Local energies for a lattice exciton on a ring of eight sites

The bonds ⟨ij⟩ are 1–2, 1–8, 2–3, 3–4, 4–5, 5–6, 6–7, 7–8. An electron hops with amplitude −t and a hole with −t′. They have energy U on the same site and V on bonded sites. Enclose the lowest eigenvalue E₀ for
  (a) t = 1; t′ = 2; U = −3; V = −2
  (b) t = 1; t′ = 4; U = −4; V = −2
  (c) t = 1; t′ = 1; U = −4; V = 0

Bounds are rounded outwards (lower ones down, upper ones up). Percentages come from the rounded numbers as printed.

(a) Let ψ depend on the particles' sites, in the order named. No off-diagonal element is positive, so by Perron–Frobenius some ground state is nonnegative and has every symmetry. Up to the site permutations (1 2 3 4 5 6 7 8) and (1 3)(4 8)(5 7), the amplitudes (with their weights) are ψ₁ on [1,1] (8), ψ₂ on [1,2] (16), ψ₃ on [1,3] (16), ψ₄ on [1,4] (16), ψ₅ on [1,5] (8). The weight w counts the configurations that share an amplitude. H is symmetric for the squared norm Σ wψ², and ⟨H⟩ = Σ wψ(Hψ)/Σ wψ². On the amplitudes, H acts as
  (Hψ)₁ = −3ψ₁ − 6ψ₂
  (Hψ)₂ = −3ψ₁ − 2ψ₂ − 3ψ₃
  (Hψ)₃ = −3ψ₂ − 3ψ₄
  (Hψ)₄ = −3ψ₃ − 3ψ₅
  (Hψ)₅ = −6ψ₄
The row sums are −9, −8, −6, −6, −6, so E₀ ≥ −9 (Gershgorin).

For any positive ψ, the lowest level is a weighted average of the entry-by-entry ratios Hψ/ψ, as the overlap of ψ with that nonnegative ground state shows. So the least ratio is a lower bound (Barta), while ⟨H⟩ is an upper bound. ψ = (4, 3, 2, 2, 2) gives Hψ = (−30, −24, −15, −12, −12), with ratios −7.5, −8, −7.5, −6, −6. The least gives E₀ ≥ −8, and ⟨H⟩ = (−960 − 1152 − 480 − 384 − 192)/(128 + 144 + 64 + 64 + 32) = −22/3 ≤ −7.3333.

ψ = (20, 15, 8, 5, 4) gives Hψ = (−150, −114, −60, −36, −30), with ratios −7.5, −7.6, −7.5, −7.2, −7.5. The least gives E₀ ≥ −38/5 = −7.6, and ⟨H⟩ = (−24000 − 27360 − 7680 − 2880 − 960)/(3200 + 3600 + 1024 + 400 + 128) = −655/87 ≤ −7.5287.

ψ = (86, 65, 34, 20, 16) gives Hψ = (−648, −490, −255, −150, −120), with ratios of about −7.53, −7.54, −7.5, −7.5, −7.5. The least gives E₀ ≥ −98/13 ≥ −7.5385, and ⟨H⟩ = (−445824 − 509600 − 138720 − 48000 − 15360)/(59168 + 67600 + 18496 + 6400 + 2048) ≤ −7.5303.

Hence −7.5385 ≤ E₀ ≤ −7.5303, a gap of 0.18% of the trial energy's depth below the best unsymmetrized configuration (at −3). Numerically (uncertified) E₀ ≈ −7.53040, so the lower bound has 99% of the slack.

(b) Now
  (Hψ)₁ = −4ψ₁ − 10ψ₂
  (Hψ)₂ = −5ψ₁ − 2ψ₂ − 5ψ₃
  (Hψ)₃ = −5ψ₂ − 5ψ₄
  (Hψ)₄ = −5ψ₃ − 5ψ₅
  (Hψ)₅ = −10ψ₄
The row sums are −14, −12, −10, −10, −10, so E₀ ≥ −14.

ψ = (5, 4, 3, 3, 3) gives Hψ = (−60, −48, −35, −30, −30), with ratios of about −12, −12, −11.67, −10, −10. The least gives E₀ ≥ −12, and ⟨H⟩ = (−2400 − 3072 − 1680 − 1440 − 720)/(200 + 256 + 144 + 144 + 72) = −194/17 ≤ −11.4117.

ψ = (18, 14, 9, 7, 6) gives Hψ = (−212, −163, −105, −75, −70), with ratios of about −11.78, −11.64, −11.67, −10.71, −11.67. The least gives E₀ ≥ −106/9 ≥ −11.7778, and ⟨H⟩ = (−30528 − 36512 − 15120 − 8400 − 3360)/(2592 + 3136 + 1296 + 784 + 288) = −2935/253 ≤ −11.6007.

ψ = (72, 55, 34, 24, 21) gives Hψ = (−838, −640, −395, −275, −240), with ratios of about −11.64, −11.64, −11.62, −11.46, −11.43. The least gives E₀ ≥ −419/36 ≥ −11.6389, and ⟨H⟩ = (−482688 − 563200 − 214880 − 105600 − 40320)/(41472 + 48400 + 18496 + 9216 + 3528) ≤ −11.6147.

Hence −11.6389 ≤ E₀ ≤ −11.6147, a gap of 0.32% of the trial energy's depth below the best unsymmetrized configuration (at −4). Numerically E₀ ≈ −11.6156, so the lower bound has 96% of the slack.

(c) Now
  (Hψ)₁ = −4ψ₁ − 4ψ₂
  (Hψ)₂ = −2ψ₁ − 2ψ₃
  (Hψ)₃ = −2ψ₂ − 2ψ₄
  (Hψ)₄ = −2ψ₃ − 2ψ₅
  (Hψ)₅ = −4ψ₄
The row sums are −8, −4, −4, −4, −4, so E₀ ≥ −8.

ψ = (2, 1, 1, 1, 1) gives Hψ = (−12, −6, −4, −4, −4), with ratios −6, −6, −4, −4, −4. The least gives E₀ ≥ −6, and ⟨H⟩ = (−192 − 96 − 64 − 64 − 32)/(32 + 16 + 16 + 16 + 8) = −56/11 ≤ −5.0909.

ψ = (14, 6, 3, 2, 2) gives Hψ = (−80, −34, −16, −10, −8), with ratios of about −5.71, −5.67, −5.33, −5, −4. The least gives E₀ ≥ −40/7 ≥ −5.7143, and ⟨H⟩ = (−8960 − 3264 − 768 − 320 − 128)/(1568 + 576 + 144 + 64 + 32) = −840/149 ≤ −5.6375.

ψ = (67, 28, 12, 6, 5) gives Hψ = (−380, −158, −68, −34, −24), with ratios of about −5.67, −5.64, −5.67, −5.67, −4.8. The least gives E₀ ≥ −380/67 ≥ −5.6717, and ⟨H⟩ = (−203680 − 70784 − 13056 − 3264 − 960)/(35912 + 12544 + 2304 + 576 + 200) ≤ −5.6609.

Hence −5.6717 ≤ E₀ ≤ −5.6609, a gap of 0.65% of the trial energy's depth below the best unsymmetrized configuration (at −4). Numerically E₀ ≈ −5.6617, so the lower bound has 93% of the slack.